Weighted clusters for the spin-1/2 J–Q model on the stacked Union Jack lattice, J = (1, 1, 1, 1), Q = 5

Spins 1/2 sit on the infinite stacked Union Jack lattice (identical layers directly above each other). Its 3D cell has two sites (A, B), and A(1,0,0) is A shifted by (1,0,0) cells. Each cell's eight bonds form four symmetry classes:
class 1, J₁ = 1: A–A(1,0,0), A–A(0,1,0) (in a layer, making sheets)
class 2, J₂ = 1: A–B, A–B(1,0,0), A–B(0,−1,0), A–B(1,−1,0) (in a layer, making sheets)
class 3, J₃ = 1: A–A(0,0,1) (between layers, making chains)
class 4, J₄ = 1: B–B(0,0,1) (between layers, making chains)
H = Σ J Sᵢ·Sⱼ − Q Σ R counts each bond once, with Q = 5 and ħ = 1. Each cell has a term R on the ring A–A(0,1,0)–A(1,1,0)–A(1,0,0). On a ring 1–2–3–4, R = Π₁₂Π₃₄ + Π₁₄Π₂₃, with the singlet projector Πᵢⱼ = 1/4 − Sᵢ·Sⱼ. Bound the ground-state energy per site, e.

Bounds are rounded outwards (lower ones down, upper ones up). Unless stated otherwise, gaps and percentages come from the printed numbers.

Let c₁, c₂, c₃, c₄ be the means of ⟨S·S⟩ over each class and r that of ⟨R⟩ over the rings. Then e = c₁ + 2c₂ + 0.5 c₃ + 0.5 c₄ − 2.5 r. One bond has S·S = −3/4, 1/4 at total spin 0, 1, with levels −0.75, 0.25. R lies between 0 and 3/2. Term by term, e ≥ −4 × 0.75 − (1/2) × 7.5 = −6.7500.

Any state bounds e from above. These repeat a unit along the given cell vectors, perhaps with commuting or disjoint gates on top, so that interval arithmetic can evaluate them on the infinite lattice.
optimized unit | repeated by | e ≤
eight unentangled spins | (1,1,0) (1,−1,0) (0,0,2) | −1.7708
one 16-site cluster | (2,0,0) (0,2,0) (0,0,2) | −2.3454
one 16-site cluster joined by two 4-site and four 2-site gates | (2,0,0) (0,2,0) (0,0,2) | −2.5072

For Anderson's cluster bound, spread one cell's total couplings, 2 for c₁, 4 for c₂, 1 for c₃, 1 for c₄ and −5 for r, over the matching terms in a cluster, to make an operator W. Averaged over its symmetry copies, ⟨W⟩ = 2e in the ground state, so e ≥ λ/2 for its lowest eigenvalue λ. The weights can be tuned, and other terms added with weights that cancel over equivalent places, since neither changes that average. These are five of 28 clusters tried with tuned weights, each the best trade-off of bound and simplicity in its size range, except III, picked as a weaker contrast:
I, a class-2 bond with seven of its twelve neighbours: A, B, A(−1,1,0), A(−1,0,0), A(0,1,0), A(0,0,1), A(0,0,−1), B(0,0,1), B(0,0,−1)
II, a class-2 bond with eight of its twelve neighbours: A, B, A(−1,1,0), B(1,−1,0), A(−1,0,0), A(0,1,0), A(0,0,1), A(0,0,−1), B(0,0,1), B(0,0,−1)
III, a class-4 bond with eight of its ten neighbours: B, B(0,0,1), A, A(−1,0,0), A(0,1,0), A(0,0,1), A(−1,1,0), A(−1,0,1), A(0,1,1), A(−1,1,1)
IV, a class-2 bond with eleven of its twelve neighbours: A, B, A(−1,1,0), A(−1,0,0), A(0,1,0), B(1,0,0), B(0,−1,0), A(0,0,1), A(0,0,−1), B(0,0,1), B(0,0,−1), A(1,0,0), A(0,−1,0)
V, a class-2 bond with eleven of its twelve neighbours and three further sites: A, B, A(−1,1,0), A(−1,0,0), A(0,1,0), B(1,0,0), B(0,−1,0), A(0,0,1), A(0,0,−1), B(0,0,1), B(0,0,−1), A(1,0,0), A(0,−1,0), A(1,−1,0), A(1,1,0), A(−1,−1,0)

The table has certified lower bounds on e, with the number of free weights in brackets. The gap is from a row's best bound to the best trial state's energy, relative to 2.1947, that state's depth below the infinite-temperature energy −0.3125.
cluster | sites | bonds by class | equal weights | tuned weights | added pair terms | added four-site terms | gap | seconds
I | 9 | 4+6+2+2 | −4.8396 | −4.5058 (4) | −4.5054 (8) | −4.5054 (33) | 91% | 0.2
II | 10 | 4+7+2+2 | −4.7869 | −4.5054 (5) | −4.5054 (10) | −4.5054 (38) | 91% | 0.7
III | 10 | 8+8+4+1 | −4.6311 | none free | none free | none free | 97% | 0.2
IV | 13 | 6+12+2+2 | −4.7345 | −3.1827 (8) | −3.0949 (19) | not run | 27% | 3
V | 16 | 12+14+2+2 | −3.3337 | −2.9582 (14) | −2.9139 (39) | not run | 19% | 44
On V, tuned weights close 45% of the gap from −3.3337 and added pair terms 5.4%. The 9 sites of I beat the 10 of III by 0.1257.

Number the sites of IV from 1 to 13. Each row's terms share its weight evenly.
for | terms | equal weight | mean in a ground state of that W | tuned weight
c₁ | 1–4, 1–5 | 2/3 | −0.498 | 0.63
c₁ | 1–12, 1–13 | 2/3 | −0.011 | 7.79
c₁ | 3–4, 3–5 | 2/3 | −0.500 | −6.42
c₂ | 1–2 | 1/3 | −0.015 | 0.6
c₂ | 1–6, 1–7 | 2/3 | 0.011 | 1.85
c₂ | 2–3 | 1/3 | −0.005 | 0.17
c₂ | 2–4, 2–5 | 2/3 | 0.010 | 0.52
c₂ | 4–7, 5–6 | 2/3 | −0.017 | 0.11
c₂ | 6–12, 7–13 | 2/3 | −0.750 | 0.78
c₂ | 8–10, 9–11 | 2/3 | −0.505 | −0.03
c₃ | 1–8, 1–9 | 1 | −0.030 | 1
c₄ | 2–10, 2–11 | 1 | −0.445 | 1
r | 4–3–5–1 | −5 | 1.496 | −5
Equal weights let c₂ be −0.750 on 6–12 but 0.011 on the equivalent 1–6. Tuning gives these two terms the weights 0.39 and 0.93, and both means become −0.047 in a mixture of the tuned W's lowest states. For total Sᶻ = 1/2, 3/2, 5/2, 7/2, 9/2, W's lowest levels are −6.3662, −6.3662, −6.3648, −6.3637, −6.3605, and no other sector goes below the least of them. With these rounded weights, interval Cholesky factorization proves W ≥ −6.3663, so e ≥ −3.1832. The table's −3.1827 comes from a separate certificate, with the weights tuned to seven decimals.

That optimum still tells apart operators that the lattice makes equivalent. Added terms equalize the sets (a), (b) and (c) in turn, each the best of up to four tried, using seven of the eleven further free weights.
set | added terms | mean just before its turn | weight
(a) | S·S on 1–3 | 0.178 | −0.165
(a) | S·S on 4–5 | 0.250 | 0.967
(a) | S·S on 4–13, 5–12 | 0.132 | −2.015
(a) | S·S on 12–13 | 0.233 | 1.213
(b) | S·S on 4–8, 4–9, 5–8, 5–9 | 0.155 | −0.936
(b) | S·S on 8–12, 8–13, 9–12, 9–13 | 0.209 | 0.936
(c) | S·S on 2–12, 2–13 | 0.029 | −0.19
(c) | S·S on 3–6, 3–7 | −0.109 | −0.036
(c) | S·S on 4–6, 5–7 | 0.055 | −0.058
(c) | S·S on 6–13, 7–12 | 0.122 | 0.284
The 13 earlier weights are now 0.514, 7.746, −6.26, 0.838, 1.391, 0.217, 1.008, 0.241, 0.286, 0.019, 1, 1, −5. With this rounding, W ≥ −6.1953, so e ≥ −3.0977, a gain of 0.0855. With unrounded weights, the three steps bring 66.8%, 21.7% and 11.5% of the gain. The table's −3.0949 comes from a separate certificate, with all 19 free weights tuned to seven decimals.

The best lower bound is the table's entry for V with added pair terms, whose certificate isn't printed. So −2.9139 ≤ e ≤ −2.5072, which is 0.7364 to 1.1431 below the unentangled state's −1.7708. Diagonalizing 20 sites with periods (2,0,−1) (1,0,2) (0,2,1) gives an uncertified −2.6424.
uncertified mean | optimum of cluster V | best trial state | difference × coefficient in e
c₁ | −0.3404 | −0.3220 | 0.0184
c₂ | −0.0258 | −0.0052 | 0.0412
c₃ | −0.1421 | −0.1286 | 0.0068
c₄ | −0.4940 | −0.4230 | 0.0355
r | 0.8815 | 0.7596 | 0.3048
The last column adds up to 0.4067, which is cluster V's gap.

Retuning cluster IV, without added terms, at other values of Q gives these bounds, beside some of its uncertified means:
Q | e ≥ | r
2 | −1.7214 | 0.95
3 | −2.2033 | 0.97
4 | −2.6914 | 0.98
6 | −3.6758 | 0.99
7 | −4.1702 | 0.99
9 | −5.1615 | 0.99
Used as a trial state at another Q, the original ground state has energy e + (−0.5 r)(Q − 5), which can't be below that row's bound. Since e ≤ −2.5072, Q = 9 gives r ≤ (−5.1615 + 2.5072)/(−2) ≤ 1.328 and Q = 2 gives r ≥ (−1.7214 + 2.5072)/1.5 ≥ 0.523.